A one-dimensional cluster ABCD with contact forces

The real line holds one particle A of mass 9, one particle B of mass 1, one particle C of mass 3 and one particle D of mass 1. H = Σpᵢ²/2mᵢ + Σgᵢⱼδ(xᵢ − xⱼ) over six pairs (ħ = 1), where g(AB) = −3, g(AC) = −1, g(AD) = −4, g(BC) = −1, g(BD) = −1 and g(CD) = −2. Is ABCD stable, and where is the bottom E of its spectrum?

Decimal bounds, including those on the margin of stability, are rounded outwards (lower ones down, upper ones up). Percentages come from the printed bounds.

A pair of reduced mass μ has the cusp exp(−κ|x|), with κ = −μg: κ(AB) = 3 × 9/10 = 27/10, κ(AC) = 1 × 9/4 = 9/4, κ(AD) = 4 × 9/10 = 18/5, κ(BC) = 1 × 3/4 = 3/4, κ(BD) = 1 × 1/2 = 1/2 and κ(CD) = 2 × 3/4 = 3/2. So AB is bound at −½ × 27/10 × 3 = −81/20, AC is bound at −½ × 9/4 × 1 = −9/8, AD is bound at −½ × 18/5 × 4 = −36/5, BC is bound at −½ × 3/4 × 1 = −3/8, BD is bound at −½ × 1/2 × 1 = −1/4 and CD is bound at −½ × 3/2 × 2 = −3/2.

Hall–Post: the internal kinetic energy is the sum of the pairs' relative ones with weights (mᵢ + mⱼ)/14, and each weight divides that pair's energy. That gives E ≥ −(81/20)/(5/7) − (9/8)/(6/7) − (36/5)/(5/7) − (3/8)/(2/7) − (1/4)/(1/7) − (3/2)/(2/7) = −203/8 = −25.3750.

Barta: E is at least the least Hψ/ψ of any positive ψ. The product ψ of the six cusps cancels every δ, and decays in each gap at the rate a = Σκ of the pairs spanning it. With vᵢ = −∂ᵢ ln ψ/mᵢ, the twelve orderings up to reflection have
ordering | a | v | Hψ/ψ = −Σ½mv² | probability
ABCD | 171/20, 71/10, 28/5 | −19/20, 29/20, 1/2, 28/5 | −8467/400 | 0.0505
ABDC | 171/20, 71/10, 9/2 | −19/20, 29/20, 13/5, 3/2 | −4747/400 | 0.0629
ACBD | 171/20, 171/20, 28/5 | −19/20, 0, 59/20, 28/5 | −9637/400 | 0.0419
ACDB | 171/20, 171/20, 79/20 | −19/20, 0, 23/5, 79/20 | −8977/400 | 0.0595
ADBC | 171/20, 139/20, 9/2 | −19/20, 8/5, 49/20, 3/2 | −4687/400 | 0.0642
ADCB | 171/20, 139/20, 79/20 | −19/20, 8/5, 1, 79/20 | −5857/400 | 0.0732
BACD | 79/20, 71/10, 28/5 | −79/20, −7/20, 1/2, 28/5 | −9763/400 | 0.1093
BADC | 79/20, 71/10, 9/2 | −79/20, −7/20, 13/5, 3/2 | −6043/400 | 0.1361
BCAD | 79/20, 139/20, 28/5 | −79/20, −1, 3/20, 28/5 | −10033/400 | 0.1117
BDAC | 79/20, 171/20, 9/2 | −79/20, −23/5, 9/20, 3/2 | −9067/400 | 0.1130
CABD | 9/2, 171/20, 28/5 | −3/2, −9/20, 59/20, 28/5 | −9727/400 | 0.0797
CBAD | 9/2, 139/20, 28/5 | −3/2, −49/20, 3/20, 28/5 | −8863/400 | 0.0980
The least value, in BCAD, proves E ≥ −10033/400 = −25.0825. The probabilities go as 1/Πa, and averaging with their unrounded values gives E ≤ −20.1817.

The v need not be a gradient. Squaring ∂ᵢ + mᵢvᵢ proves E ≥ −max Σ½mv² whenever the separation speeds of two neighbours, before and after their exchange, add up to at least −2g: 6 for AB, 2 for AC, 8 for AD, 2 for BC, 2 for BD and 4 for CD. The optimum rounds to this, with v reversed and negated in mirror images.
ordering | v | Σ½mv²
ABCD | −1.05, 1.62, 0.88, 5.15 | 20.6963
ABDC | −1.26, 1.34, 2.72, 2.45 | 20.74495
ACBD | −0.89, 0.02, 2.76, 5.18 | 20.79005
ACDB | −0.9, −0.04, 4.34, 3.92 | 20.7484
ADBC | −1.28, 2.13, 2.75, 2.21 | 20.74865
ADCB | −1.2, 1.97, 1.59, 4.13 | 20.74105
BACD | −3.67, −0.34, 0.52, 5.12 | 20.76745
BADC | −4, −0.6, 2.79, 2.19 | 20.7062
BCAD | −3.65, −0.97, 0.17, 5 | 20.70265
BDAC | −3.92, −4.22, 0.39, 1.53 | 20.7832
CABD | −1.47, −0.38, 2.78, 5.08 | 20.65855
CBAD | −1.82, −2.5, 0.34, 4.93 | 20.76625
In BCAD, for instance, BC has 2.68 − 0.68 = 2 with CBAD, CA has 1.14 + 0.86 = 2 with BACD and AD has 4.83 + 3.17 = 8 with BCDA. Hence E ≥ −20.79005.

For an upper bound, let the rate in a gap depend freely on the two groups that it separates: a = 9.4 for A–BCD, 3.9 for B–ACD, 5.2 for C–ABD, 5.2 for D–ABC, 7.8 for AB–CD, 8.2 for AC–BD and 7.6 for AD–BC.
ordering | probability | v | Σ½mv² | contacts Σga
ABCD | 0.0506 | −47/45, 1.6, 13/15, 5.2 | 20.84 | −28.2 − 7.8 − 10.4 = −46.4
ABDC | 0.0506 | −47/45, 1.6, 2.6, 26/15 | 14.08 | −28.2 − 7.8 − 10.4 = −46.4
ACBD | 0.0481 | −47/45, 0.4, 3, 5.2 | 23.17 | −9.4 − 8.2 − 5.2 = −22.8
ACDB | 0.0641 | −47/45, 0.4, 4.3, 3.9 | 22.00 | −9.4 − 16.4 − 3.9 = −29.7
ADBC | 0.0519 | −47/45, 1.8, 2.4, 26/15 | 13.92 | −37.6 − 7.6 − 5.2 = −50.4
ADCB | 0.0692 | −47/45, 1.8, 37/30, 3.9 | 16.42 | −37.6 − 15.2 − 3.9 = −56.7
BACD | 0.1219 | −3.9, −13/30, 13/15, 5.2 | 23.10 | −11.7 − 7.8 − 10.4 = −29.9
BADC | 0.1219 | −3.9, −13/30, 2.6, 26/15 | 16.34 | −11.7 − 31.2 − 10.4 = −53.3
BCAD | 0.1251 | −3.9, −37/30, 4/15, 5.2 | 23.73 | −3.9 − 7.6 − 20.8 = −32.3
BDAC | 0.1159 | −3.9, −4.3, 1/3, 26/15 | 21.86 | −3.9 − 32.8 − 5.2 = −41.9
CABD | 0.0869 | −26/15, −1/3, 3, 5.2 | 23.03 | −5.2 − 24.6 − 5.2 = −35
CBAD | 0.0938 | −26/15, −2.4, 4/15, 5.2 | 21.23 | −5.2 − 22.8 − 20.8 = −48.8
The unrounded entries give E ≤ −20.4425, and sums of 3, 8 and 24 such functions give −20.5047, −20.5297 and −20.5364 (1.1 s).

Against E ≤ −20.5364, relative gaps are 24% for Hall–Post, 22% for Barta and 0.97% for the unrounded v, whose bound is −20.7365 (30 ms). Uncertified, the optimum's multipliers (and the trial state) give probability 0.138 (0.130) to BCAD, 0.136 (0.125) to BACD and 0.122 (0.118) to BDAC, the trial state's three likeliest orderings, while ⟨δ⟩ is 3.31 (3.30) for AB, 3.76 (3.94) for AC, 4.27 (4.22) for AD, 2.36 (2.33) for BC, 2.23 (2.19) for BD and 3.06 (2.92) for CD.

The same bound on the fragments gives thresholds of at least −13.0169 for C + ABD, at least −12.7216 for B + ACD, −303/40 for AD + BC, at least −6.7930 for D + ABC, −111/20 for AB + CD, at least −2.6169 for A + BCD and −11/8 for AC + BD. So ABCD is stable, by at least 7.5195, or about 37% of |E|.